An electron in a layer with image forces, an electric field, a magnetic field and a Robin wall: local-energy bounds

In effective atomic units, H = −½ d²/dz² − 0.25/z − z + 0.125z² acts in the 1D continuum region 0 < z < 3, with ψ = 0 at z = 0 and ∂ψ/∂z = −0.25ψ at z = 3. The 1/z term is the attraction to an image charge. The electric force is 1, towards the right wall. A magnetic field B = 0.5 lies in the plane of the walls, and the momentum along them centres its parabola at z = 0. Bound E, the second level, from both sides.

Bounds are rounded outwards (lower ones down, upper ones up). Gaps come from the printed numbers.

Put z = 3x and write ψ = f(x). On 0 < x < 1,
  Hf = [−4x f″ − (6 + 216x² − 81x³)f]/(72x).
The boundary conditions are f(0) = 0 and f′(1) = −(3/4)f(1). Any such f with one simple node and a bounded local energy e = Hf/f is the second eigenfunction of H − e, with eigenvalue 0, so E lies between the extremes of e. The node is put at x = 7/10. For e to stay finite, f needs f″(0) = −(3/2)f′(0) and f″(7/10) = 0.

The simplest choice is f = 72716x − 54537x² − 175476x³ + 159115x⁴ − 13050x⁵ = x(7 − 10x)(10388 + 7049x − 14998x² + 1305x³). Then e = (216126 − 752740x − 229662x² + 1270179x³ − 498906x⁴ + 35235x⁵)/(249312 + 169176x − 359952x² + 31320x³), which is least near x = 0.70 and greatest at x = 0, so −0.51 ≤ E ≤ 0.87.

Degree 6 allows:
  f = x(7 − 10x)(392 + 266x + 887x² − 2505x³ + 1140x⁴) = 2744x − 2058x² + 3549x³ − 26405x⁴ + 33030x⁵ − 11400x⁶,
  f′ = 2744 − 4116x + 10647x² − 105620x³ + 165150x⁴ − 68400x⁵,
  f″ = −4116 + 21294x − 316860x² + 660600x³ − 342000x⁴,
  72x·Hf = −72828x² + 653442x³ − 1817178x⁴ + 236538x⁵ + 6059349x⁶ − 9273285x⁷ + 5137830x⁸ − 923400x⁹,
  e = (−3468 + 26162x − 49158x² − 58962x³ + 204309x⁴ − 149715x⁵ + 30780x⁶)/(9408 + 6384x + 21288x² − 60120x³ + 27360x⁴).
Expand both polynomials in x^j(1 − x)^(6 − j):
j | numerator | denominator | ratio
0 | −3468 | 9408 | −0.369
1 | 5354 | 62832 | 0.085
2 | 29632 | 194328 | 0.152
3 | −63334 | 277032 | −0.229
4 | −57925 | 179688 | −0.322
5 | −4613 | 47880 | −0.096
6 | −52 | 4320 | −0.012
The denominators are positive, so f has no other zero and e is a weighted mean of the ratios. Rows 0 and 2, rounded outwards, prove −0.369 ≤ E ≤ 0.153. Subdivision sharpens that to −0.369 ≤ E ≤ −0.012, with e least at x = 0.

Degree 9 does better:
  f = x(7 − 10x)(392 + 266x + 530x² − 1076x³ − 77x⁴ − 1200x⁵ + 2120x⁶ − 775x⁷) = 2744x − 2058x² + 1050x³ − 12832x⁴ + 10221x⁵ − 7630x⁶ + 26840x⁷ − 26625x⁸ + 7750x⁹,
  f′ = 2744 − 4116x + 3150x² − 51328x³ + 51105x⁴ − 45780x⁵ + 187880x⁶ − 213000x⁷ + 69750x⁸,
  f″ = −4116 + 6300x − 153984x² + 204420x³ − 228900x⁴ + 1127280x⁵ − 1491000x⁶ + 558000x⁷,
  72x·Hf = −12852x² + 16932x³ − 73896x⁴ + 460776x⁵ − 1606578x⁶ + 2555832x⁷ + 403731x⁸ − 6461970x⁹ + 7925040x¹⁰ − 3830625x¹¹ + 627750x¹²,
  e = (−612 − 68x − 3616x² + 16776x³ − 52538x⁴ + 46652x⁵ + 85871x⁶ − 185040x⁷ + 113040x⁸ − 20925x⁹)/(9408 + 6384x + 12720x² − 25824x³ − 1848x⁴ − 28800x⁵ + 50880x⁶ − 18600x⁷).
Expand both polynomials in x^j(1 − x)^(9 − j):
j | numerator | denominator | ratio
0 | −612 | 9408 | −0.0651
1 | −5576 | 91056 | −0.0612
2 | −26192 | 402480 | −0.0651
3 | −61848 | 1032240 | −0.0599
4 | −108738 | 1653240 | −0.0658
5 | −172830 | 1652088 | −0.1046
6 | −99157 | 993696 | −0.0998
7 | −21127 | 339960 | −0.0621
8 | −6217 | 60840 | −0.1022
9 | −460 | 4320 | −0.1065
Rows 9 and 3 prove −0.1065 ≤ E ≤ −0.0599.

The next level is Δ ≈ 2.18 higher. Polynomials that share a numerical solution's node, near x = 0.7016, are fitted to flatten e about its energy. Checked exactly, they give:
degree | lower | upper | gap/Δ | seconds
7 | −0.16 | −0.03 | 0.060 | 0.01
9 | −0.0805 | −0.0760 | 0.0021 | 0.02
11 | −0.07841 | −0.07823 | 8.3e-5 | 0.02
13 | −0.078328 | −0.078317 | 5.0e-6 | 0.04
16 | −0.078322558 | −0.078322517 | 1.9e-8 | 0.06

At E ≈ −0.07832 the eigenfunction's series begins x − 0.75x² + 0.422x³ − 4.64x⁴ + 3.42x⁵, and f/2744 begins x − 0.75x² + 0.383x³ − 4.68x⁴ + 3.72x⁵. The printed f of degree 9 has ⟨z⟩ ≈ 1.514, against 1.514 for the eigenfunction (both uncertified). Its bounds are 0.021 Δ apart, while its mean energy is only 4.1e-6 Δ above E (from unrounded values). With the node held at 7/10, the fit of degree 16 gives only −0.102 ≤ E ≤ −0.069, a gap of 0.015 Δ.

Local-energy bounds on the same level as the outer wall moves:
outer wall's z | lower | upper
2.1 | 1.3995 | 1.3996
2.7 | 0.2737 | 0.2738
3 | −0.0784 | −0.0783
3.9 | −0.7553 | −0.7552
The level crosses zero between z = 2.7 and 3.